Bose–Bose mixture on the honeycomb bilayer at filling 1/2 + 1/4

Each site of the infinite honeycomb bilayer (one layer directly above the other) holds any number of bosons a and b, with n = n_a + n_b. A site has 3 in-plane bonds and 1 interlayer bond.
H = −Σ_in-plane K_ij − ¼ Σ_interlayer K_ij + Σ u_i, with K_ij = a_i†a_j + ¼b_i†b_j + h.c. and u = (3/2)n_a(n_a − 1) + (3/2)n_b(n_b − 1) + ¾n_a n_b.
Bound e, the lowest energy per site at mean density ⟨n_a⟩ = 1/2 and ⟨n_b⟩ = 1/4.

Bounds and percentage ranges are rounded outwards (lower ends down, upper ends up), and the tail's coefficients down. Gaps and other percentages come from the printed numbers.

Anderson's bound writes H as a sum of overlapping cluster Hamiltonians h, each at least its lowest level. A chemical potential handles the density: replacing u by v = u + 1.92n_a + 0.45n_b shifts e by 1.0725. Each h conserves N = Σ n, so small N can be diagonalized (levels at or near the minimum are rounded down, to certified floors). For the tail of large N, h is bounded by a sum of one-site floors, since K_ij ≤ κ_i + κ_j with κ = n_a + ¼n_b, and minimizing over the composition gives u ≥ (15/16)n² − (3/2)n. Of the coefficients of n_a and n_b, the lower is used for n.
An in-plane bond has h = −K₁₂ + (4/13)(v₁ + v₂). On |a, b⟩, |ab, 0⟩ (symmetrized) it is [237/325, −5/4; −5/4, 0.96]. For N = 0…5 the lowest levels, with their (N_a, N_b), are 0, −0.409 (1, 0), −0.4107 (1, 1), −0.297 (2, 1), 0.106 (2, 2), 0.776 (3, 2). For whole n the floor is (15/52)n² − (283/325)n ≥ 0.6n − 1.8162 on each end, so h ≥ 0.6N − 3.6324, which is at least −0.0324 from N = 6 on.
An interlayer bond has 1/4 times the h of an in-plane bond.
So e ≥ −1.0725 + 3/2 × (−0.4107) + 1/2 × (−0.1027) ≥ −1.740.

Trial states bound e from above. The best Gutzwiller product of one-site states that was found has probabilities P(0), P(1), … ≈ 0.409, 0.448, 0.129, 0.014, <0.001, … with |⟨a⟩| = 0.69 and |⟨b⟩| = 0.47. From its unrounded amplitudes, on-site energy 0.2914 and hopping −1.729 give e ≤ −1.437. Products of clusters of 2 sites, holding 1/3 of the in-plane bonds, give −1.444. Those of 3 sites, holding 4/9 of the in-plane bonds, give −1.447.

In the table, a cluster's bonds first have equal weights within a class, each with its share of its ends. Then each u, n_a, n_b and bond gets its own weight. The chemical potential is optimized for every entry. Sectors up to the listed N (lower for a row's smaller clusters) are certified one by one, on symmetric states, which hold the lowest level by Perron–Frobenius. Gaps from the reweighted bounds to −1.447 are relative to T = 1.73, the size of the hopping energy in the cluster product.
clusters | sites | N ≤ | states in the largest sector | e ≥ (equal) | e ≥ (reweighted) | gap | seconds
bonds | 2, 2 | 18 | 50 | −1.739 | −1.739 | 17% | 1
pairs of adjacent bonds of one class + interlayer bonds | 3, 2 | 10 | 225 | −1.630 | −1.621 | 10% | 0.7
4-rings | 4 | 12 | 1776 | −1.658 | −1.658 | 12% | 1

Once averaged over the lattice's symmetries, a state has the same ⟨n⟩, ⟨u⟩ and ⟨K⟩ throughout each class, and reweighting exploits that. The optimum of the equally weighted pairs of adjacent bonds of one class + interlayer bonds has these uncertified averages:
part | averages | its best share of the class's u or K
α: 1 site of degree 2 | ⟨n⟩ = 0.75, ⟨u⟩ = 0.182 | 0.56
β: 2 sites of degree 1 | ⟨n⟩ = 0.71, ⟨u⟩ = 0.151 | 0.44
2 in-plane bonds α–β | ⟨K⟩ = 1.09 | 1.00
γ: 2 sites of degree 1 | ⟨n⟩ = 1.00, ⟨u⟩ = 0.170 | <0.01
1 interlayer bond γ–γ | ⟨K⟩ = 1.24 | 1.00
After reweighting, ⟨u⟩ = 0.094 to 0.172 on sites, ⟨K⟩ = 1.10 on in-plane bonds and ⟨K⟩ = 1.12 on interlayer bonds. Leaving the weights of n or of u unoptimized gives −1.629 or −1.628. With all weights free, also making equivalent sites agree on every P(n) up to n = 4 adds nothing visible. Thus −1.621 ≤ e ≤ −1.447, and the Gutzwiller bound is too high by 0.57% to 11% of T.

With the hopping scaled by s, using reweighted pairs of adjacent bonds of one class + interlayer bonds:
s | e ≥ | Gutzwiller e ≤
1/4 | −0.320 | −0.228
1/2 | −0.737 | −0.599
3/4 | −1.175 | −1.010
5/4 | −2.071 | −1.873
3/2 | −2.523 | −2.314
2 | −3.430 | −3.204
As e is concave in s, the true hopping energy at s = 1 is at least (−3.43 + 1.447)/1 = −1.983 and at most (−1.447 + 0.32)/0.75 < −1.502.